22 particles with the Coulomb repulsion 1/r in a periodic 2D cell

22 identical classical particles lie in a periodic cell of area 22, which is a 1 : 3 rectangle. They and their images interact by v(r) = 1/r, in a uniform neutralizing background. Enclose e₀, the least value of the energy per particle e.

Bounds, including those on the frustration, are rounded outwards (lower ones down, upper ones up). Gaps come from the printed bounds.

The edges are 2.708, 8.124, and the wave exp(2πik·x) with indices (n₁ n₂) has k² = q/66, where q = 9n₁² + n₂². Take Ewald's split v = s + w with s = erfc(√π r)/r, and let a hat denote the Fourier transform. Then e = b + ½ Σ s(r) + ½ Σ m ŵ(k). The first sum is over a particle's partners and images, averaged over particles, and the second over k ≠ 0, with m = |Σ exp(2πik·x)|²/484. The constant is b = [−ŝ(0) − w(0)]/2 = −2. Both sums are nonnegative, and a particle's own images give 4.20×10⁻¹², so e₀ ≥ −2.0000.

A Bravais lattice fits if its reciprocal basis has integer indices with determinant ±22. The best found are:
basis | q | first three r (partners) | ½ Σ s | ½ Σ m ŵ | e, at most
(2 −6) (1 8) | 72, 73 | 1.044 (2), 1.052 (2), 1.135 (2) | 0.02036301 | 0.02036301 | −1.959273
(2 5) (2 −6) | 61, 72 | 0.961 (2), 1.044 (2), 1.354 (2) | 0.02571 | 0.02571 | −1.9485
(1 7) (3 −1) | 58, 82 | 0.937 (2), 1.115 (2), 1.231 (2) | 0.0264 | 0.0264 | −1.9472
(2 −4) (1 9) | 52, 90 | 0.888 (2), 1.168 (2), 1.267 (2) | 0.03352 | 0.03352 | −1.9329
None of 304 numerical descents beats the first.

Following Delsarte and Yudin, move a function g(x) = Σ g_k cos(2πk·x)/22 from the first sum to the second. Both stay nonnegative if g lies below s summed over images and g_k ≥ −ŵ(k), and the bound rises by [g₀ − g(0)]/2. Linear programs find g, and Taylor bounds on boxes prove the inequality. Gaps are relative to the 0.0407 between b and the upper bound. Unused waves have g_k = 0, so their ½ Σ m ŵ is dropped, which is listed for the best trial on the same scale. The relaxed (dual) optimum can give an unused wave an impossible m ≤ −0.002, and the first with k² < 5.5 is named.
q up to | waves | lower bound | gap | dropped | violated | seconds
18 | 22 | −1.9953 | 89% | 50% | m(0 5) = −0.029 | 0.2
40 | 44 | −1.9829 | 58% | 50% | m(1 6) = −0.28 | 0.2
73 | 76 | −1.9706 | 28% | 9.6% | m(3 3) = −0.053 | 0.3
145 | 152 | −1.959589 | 0.78% | under 0.1% | m(4 2) = −0.028 | 0.7 (second of two passes)
208 | 220 | −1.959364 | 0.22% | under 0.1% | m(0 15) = −0.091 | 2.5
328 | 344 | −1.959295 | 0.054% | under 0.1% | m(1 18) = −0.011 | 2.7
So −1.959295 ≤ e₀ ≤ −1.959273.

Some waves of the best certificate, with m averaged over those related by symmetry (uncertified; 0 means zero within the solvers' tolerance):
indices | number | q | k | ŵ | ŵ + g_k | m, relaxed | m, trial
(0 1) | 2 | 1 | 0.123 | 6.16 | 6.14 | 0 | 0
(0 2) | 2 | 4 | 0.246 | 2.18 | 2.16 | 0 | 0
(0 3) | 2 | 9 | 0.369 | 0.960 | 0.932 | 0 | 0
(0 7) | 2 | 49 | 0.862 | 0.0357 | 0.0121 | 0 | 0
(2 4) | 4 | 52 | 0.888 | 0.0294 | 0.0022 | 0 | 0
(1 7) | 4 | 58 | 0.937 | 0.0200 | 0 | 0.00079 | 0
(2 5) | 4 | 61 | 0.961 | 0.0166 | 0 | 0.010 | 0
(0 8) | 2 | 64 | 0.985 | 0.0138 | 0 | 0.0023 | 0
(2 6) | 4 | 72 | 1.044 | 0.00847 | 0 | 0.47 | 0.50
(1 8) | 4 | 73 | 1.052 | 0.00797 | 0 | 0.49 | 0.50
(0 9) | 2 | 81 | 1.108 | 0.00495 | 0 | 0.021 | 0
(3 0) | 2 | 81 | 1.108 | 0.00495 | 0 | 0.013 | 0
(3 1) | 4 | 82 | 1.115 | 0.00467 | 0 | 0.021 | 0
(2 7) | 4 | 85 | 1.135 | 0.00392 | 0 | 0.026 | 0
(3 2) | 4 | 85 | 1.135 | 0.00392 | 0 | 0.47 | 0.50
(1 9) | 4 | 90 | 1.168 | 0.00293 | 0.0021 | 0 | 0
(3 3) | 4 | 90 | 1.168 | 0.00293 | 0 | 0.00061 | 0
(3 4) | 4 | 97 | 1.212 | 0.00196 | 0.00046 | 0 | 0
(0 10) | 2 | 100 | 1.231 | 0.00165 | 0.0016 | 0 | 0
(2 8) | 4 | 100 | 1.231 | 0.00165 | 0.00032 | 0 | 0

The infinite triangular crystal has e = −1.960516. This cell provably frustrates it, by between 0.00122 and 0.00125 per particle.